How low can the lattice energy of rigid-ion CeTiO₄ be, over all crystal structures?

Ions are modelled as classical hard spheres with central point charges: Ce⁴⁺ of radius 0.95 Å, Ti⁴⁺ of radius 0.6 Å and O²⁻ of radius 1.4 Å. Two ions that don't overlap have the energy Z_i Z_j/r, with r in Å, so the unit is e²/(4πε₀ Å), about 14.4 eV. The radii only define a model, which needn't reproduce a real compound. Bound E₀, the infimum of the Ewald energy per formula unit over all periodic arrangements with the composition CeTiO₄, at any density and with any cell.

Bounds are rounded outwards (lower ones down, upper ones up), and the separate crystals' energies up. Gaps come from the printed bounds, as does the final percentage saved, which is rounded up.

Onsager spreads each charge over its ion's surface. By Newton's theorem no pair energy changes, and the total with the self-energies Z²/(2R) is a nonnegative field energy. So E₀ ≥ −(16/0.95 + 16/0.6 + 16/1.4)/2 ≈ −(16.8421 + 26.6667 + 11.4286)/2 ≥ −27.47. Shells of like sign may overlap, since that only lowers their repulsion. So the cations' shells can grow by δ if the anions' shrink by δ. The best δ solves 16/(0.95 + δ)² + 16/(0.6 + δ)² = 16/(1.4 − δ)², and δ = 0.51 gives E₀ ≥ −(16/1.46 + 16/1.11 + 16/0.89)/2 ≈ −(10.9589 + 14.4144 + 17.9775)/2 ≥ −21.68.

The contact distances are Ce–Ce 1.9, Ce–Ti 1.55, Ce–O 2.35, Ti–Ti 1.2, Ti–O 2, O–O 2.8, and the radius ratios are 0.68 and 0.43. Each structure type (or its antitype) below has its free parameters tuned within a range and is shrunk until ions touch. Only the nearest shells are listed.
type | O around Ce | O around Ti | touching, to 0.5% | volume (Å³) | E, at most
zircon (c/a = 0.99) | 4 at 2.35, 4 at 2.65 | 4 at 2.00, 12 at 4.00 | Ce–O, Ti–O, O–O | 102 | −16.950
TlAlF₄ (c/a = 1.7) | 8 at 3.16, 8 at 3.95 | 6 at 2.00, 16 at 4.47 | Ti–O, O–O | 109 | −15.821
The first is I4₁/amd (origin choice 1) with a = 7.440 and c/a = 0.987, Ce at (0, 0, 0), Ti at (0, 0, 1/2), O at (0, 0.189, 0.306). Separate crystals, CeO₂ (fluorite type, −8.3118) + TiO₂ (rutile type, −9.5309), give −17.842, which is lower.
The zircon type lies 4.73 above the better smearing bound. No shells overlap in it, so all of that is field energy.

More generally, replace each pair energy by a smooth h_ij(r) that is no larger beyond contact. If the matrix of Fourier transforms ĥ_ij(k) is positive semidefinite, the sum of h over all pairs and self-pairs is a sum of squares over k, so E₀ ≥ −[h_CeCe(0) + h_TiTi(0) + 4h_OO(0)]/2. A semidefinite program takes h_ij as a Gaussian-smoothed pair energy plus a polynomial in r² times a Gaussian, and interval arithmetic verifies it. Its dual is the relaxed optimum, a set of neighbour shells (uncertified, and counted only above 0.02 neighbours) that no crystal need have. Gaps are relative to the best lattice energy found.
method | O touching Ce | O touching Ti | h_CeCe(0), h_TiTi(0), h_OO(0) | lower bound | gap | seconds (per Gaussian width)
ionic radii | – | – | 16.842, 26.667, 2.857 | −27.47 | 54% | –
shifted radii | – | – | 10.959, 14.414, 4.494 | −21.68 | 22% | –
degree 3 | 7.6 | 8.77 | 8.450, 10.408, 4.850 | −19.13 | 7.2% | 0.5
degree 7 | 7.04 | 7.81 | 8.5989, 10.6371, 4.4972 | −18.613 | 4.3% | 0.7
degree 15 | 7.08 | 7.62 | 8.6201, 10.6557, 4.4673 | −18.573 | 4.1% | 1.2
degree 23 | 7.08 | 7.62 | 8.622, 10.657, 4.466 | −18.572 | 4.1% | 2.3
So −18.572 ≤ E₀ ≤ −17.842.

nearest shells | relaxed optimum | zircon type
Ce around Ce | 3.08 at 4.01, 12.9 at 6.23 | 4 at 4.15, 8 at 6.42
Ti around Ce | 8.32 at 3.66, 7.36 at 5.87 | 2 at 3.67, 4 at 4.15
O around Ce | 7.08 at 2.35, 13.2 at 4.02 | 4 at 2.35, 4 at 2.65
Ti around Ti | 6.54 at 3.32, 0.31 at 4.03 | 4 at 4.15, 8 at 6.42
O around Ti | 7.62 at 2.00, 16 at 3.64 | 4 at 2.00, 12 at 4.00
O around O | 11.9 at 2.80, 12.1 at 4.24 | 2 at 2.81, 4 at 3.27
Without the hard cores between like charges, the bound falls to −19.42, and the optimum has O–O pairs at 2.35.

So forming CeTiO₄ from the separate crystals above can save at most 4.1% of their lattice energy.